Contact forces on a line: energy bounds for AAB, ABB and AABB with masses 2 : 1

Particles on a continuous line, at zero total momentum, have H = Σpᵢ²/2mᵢ − Σgᵢⱼ δ(xᵢ − xⱼ), with ħ = 1, masses m_A = 2 and m_B = 1, and couplings g_AA = 1, g_AB = 2 and g_BB = 0. Like particles are bosons. Bound the bottom E of the spectrum of AAB, ABB and AABB, and test its stability.

Bounds given as decimals are rounded outwards (lower ones down, upper ones up), and decimal values of ε down. Percentages come from the printed numbers.

Pairs. If the kinetic energy is shared out as Σaᵢⱼpᵢⱼ², with pᵢⱼ conjugate to xᵢ − xⱼ, each attractive pair contributes at least −g²/4a. With μ the reduced mass, the naive a = 1/[2μ(N − 1)], for N particles, drops the pairs' overall motion, and Hall and Post's a = (mᵢ + mⱼ)/(2μΣm) does not. Their optimized version also mixes spectators' momenta into each pᵢⱼ (particles are numbered alphabetically). Percentages are gaps to the best upper bound, relative to its size.
For AAB, the attractive pairs AA and AB get a = (1/4, 3/8) and E ≥ −1 + 2 × (−8/3) = −19/3 (52%), or a = (2/5, 9/20) and E ≥ −5/8 + 2 × (−20/9) = −365/72 (21%). With p₁₂ = (p₁ − p₂)/2 and p₁₃ = (p₁ − p₃)/2 + (1/36)p₂, the shares can be a = (0.26115, 0.53553), rounded down, and E ≥ −4.692 (12%).
For ABB, the attractive pairs AB get a = 3/8 and E ≥ 2 × (−8/3) = −16/3 (97%), or a = 9/16 and E ≥ 2 × (−16/9) = −32/9 (31%). With p₁₂ = (p₁ − p₂)/2 + (21/64)p₃, the shares can be a = 0.7281, rounded down, and E ≥ −2.747 (1.5%).
For AABB, the attractive pairs AA and AB get a = (1/6, 1/4) and E ≥ −3/2 + 4 × (−4) = −35/2 (111%), or a = (1/3, 3/8) and E ≥ −3/4 + 4 × (−8/3) = −137/12 (38%). With p₁₂ = (p₁ − p₂)/2 and p₁₃ = (p₁ − p₃)/2 + (11/98)p₂ + (11/49)p₄, the shares can be a = (0.21383, 0.47582), rounded down, and E ≥ −9.576 (15%).

Orderings. Cut space into the orderings of the particles, and split each contact's g into shares y and y′ for the two orderings that meet there. In one ordering, give the particles numbers u that step up by y from left to right. Completing the squares |∂ᵢΨ + 2mᵢuᵢΨ|², with Σmu shifted to 0, absorbs those shares and leaves the energy ε = −2[Σmu² − (Σmu)²/Σm], so E ≥ min ε. One choice is y = g/2. Another is Barta's, 2mᵢuᵢ = −∂ᵢ ln ψ for ψ = exp(−Σκᵢⱼ|xᵢ − xⱼ|) with κ = μg, and then ε is ψ's local energy. Mirror images are counted together.
For AAB, κ = 1 (AA) and 4/3 (AB).
ordering | ε for y = g/2 | 2mu from ψ | its ε
AAB | −3 | −7/3, −1/3, 8/3 | −89/18
ABA | −8 | −7/3, 0, 7/3 | −49/18
Halving is limited by ABA, where u = (0, 1, 2) and E ≥ −2[9 − 5²/5] = −8 (92%). Barta's choice is limited by AAB, and gives E ≥ −89/18 (18%).
For ABB, κ = 4/3 (AB) and 0 (BB).
ordering | ε for y = g/2 | 2mu from ψ | its ε
ABB | −2 | −8/3, 4/3, 4/3 | −32/9
BAB | −4 | −4/3, 0, 4/3 | −16/9
Halving is limited by BAB, where u = (0, 1, 2) and E ≥ −2[6 − 4²/4] = −4 (48%). Barta's choice is limited by ABB, and gives E ≥ −32/9 (31%).
For AABB, κ = 1 (AA), 4/3 (AB) and 0 (BB).
ordering | ε for y = g/2 | 2mu from ψ | its ε
AABB | −14/3 | −11/3, −5/3, 8/3, 8/3 | −67/6
ABAB | −44/3 | −11/3, 0, 1, 8/3 | −43/6
ABBA | −8 | −11/3, 0, 0, 11/3 | −121/18
BAAB | −27/4 | −8/3, −1, 1, 8/3 | −137/18
Halving is limited by ABAB, where u = (0, 1, 2, 3) and E ≥ −2[18 − 8²/6] = −44/3 (77%). Barta's choice is limited by AABB, and gives E ≥ −67/6 (35%).

Best shares. Maximizing min ε, with y + y′ ≥ g at each contact, is a convex problem, whose solution is rounded here. The last column compares its multipliers with the orderings' probabilities in the best one-term trial state, each rounded so that they add up to 1. For AAB:
ordering | y | ε | probability
AAB | 0.5, 1.274 | −4.217 | 0.704 / 0.667
ABA | 0.726, 0.726 | −4.217 | 0.296 / 0.333
So E ≥ −4.217 (0.96%, 0.05 s).
For ABB:
ordering | y | ε | probability
ABB | 1.17, 0 | −2.738 | 0.586 / 0.528
BAB | 0.83, 0.83 | −2.756 | 0.414 / 0.472
So E ≥ −2.756, and with six decimals in y, E ≥ −2.746 (1.5%, 0.02 s).
For AABB:
ordering | y | ε | probability
AABB | 0.5, 1.465, 0 | −8.344 | 0.314 / 0.275
ABAB | 0.849, 0.535, 0.979 | −8.351 | 0.335 / 0.352
ABBA | 1.021, 0, 1.021 | −8.340 | 0.112 / 0.125
BAAB | 1.151, 0.5, 1.151 | −8.352 | 0.239 / 0.248
So E ≥ −8.352, and with six decimals in y, E ≥ −8.348 (0.61%, 0.02 s).

Upper bounds. The state exp(−Σ c × gap between neighbours) is continuous if each rate c depends only on the two groups that the gap separates, and an ordering then has weight Π1/c, as does its mirror image.
For AAB, ψ has c = 7/3 (A|AB) and 8/3 (B|AA), and the weighted mean of its ε gives E ≤ −91/22. Rates (2.5, 2.5) give −4.166, and a sum of six such terms gives −4.177 (0.2 s).
For ABB, ψ has c = 8/3 (A|BB) and 4/3 (B|AB), and the weighted mean of its ε gives E ≤ −8/3. Rates (2.5, 1.4) give −2.695, and a sum of six such terms gives −2.706 (0.3 s).
For AABB, ψ has c = 11/3 (A|ABB), 8/3 (B|AAB), 16/3 (AA|BB) and 11/3 (AB|AB), and the weighted mean of its ε gives E ≤ −8.223. Rates (3.8, 2.7, 5, 3.9) give −8.270, and a sum of six such terms gives −8.297 (2.6 s).

Result. The same method bounds the fragments, whose energies are the break-up thresholds. For AAB, −4.217 ≤ E ≤ −4.177. The thresholds obey E(AB) ≥ −4/3 and E(AA) ≥ −1/2, so AAB is stable by at least 2.8. For ABB, −2.746 ≤ E ≤ −2.706. The thresholds obey E(AB) ≥ −4/3 and E(BB) ≥ 0, so ABB is stable by at least 1.3. For AABB, −8.348 ≤ E ≤ −8.297. The thresholds obey E(AAB) ≥ −4.217, E(ABB) ≥ −2.746, E(AB) + E(AB) ≥ −2.667 and E(BB) + E(AA) ≥ −0.500, so AABB is stable by at least 4.0.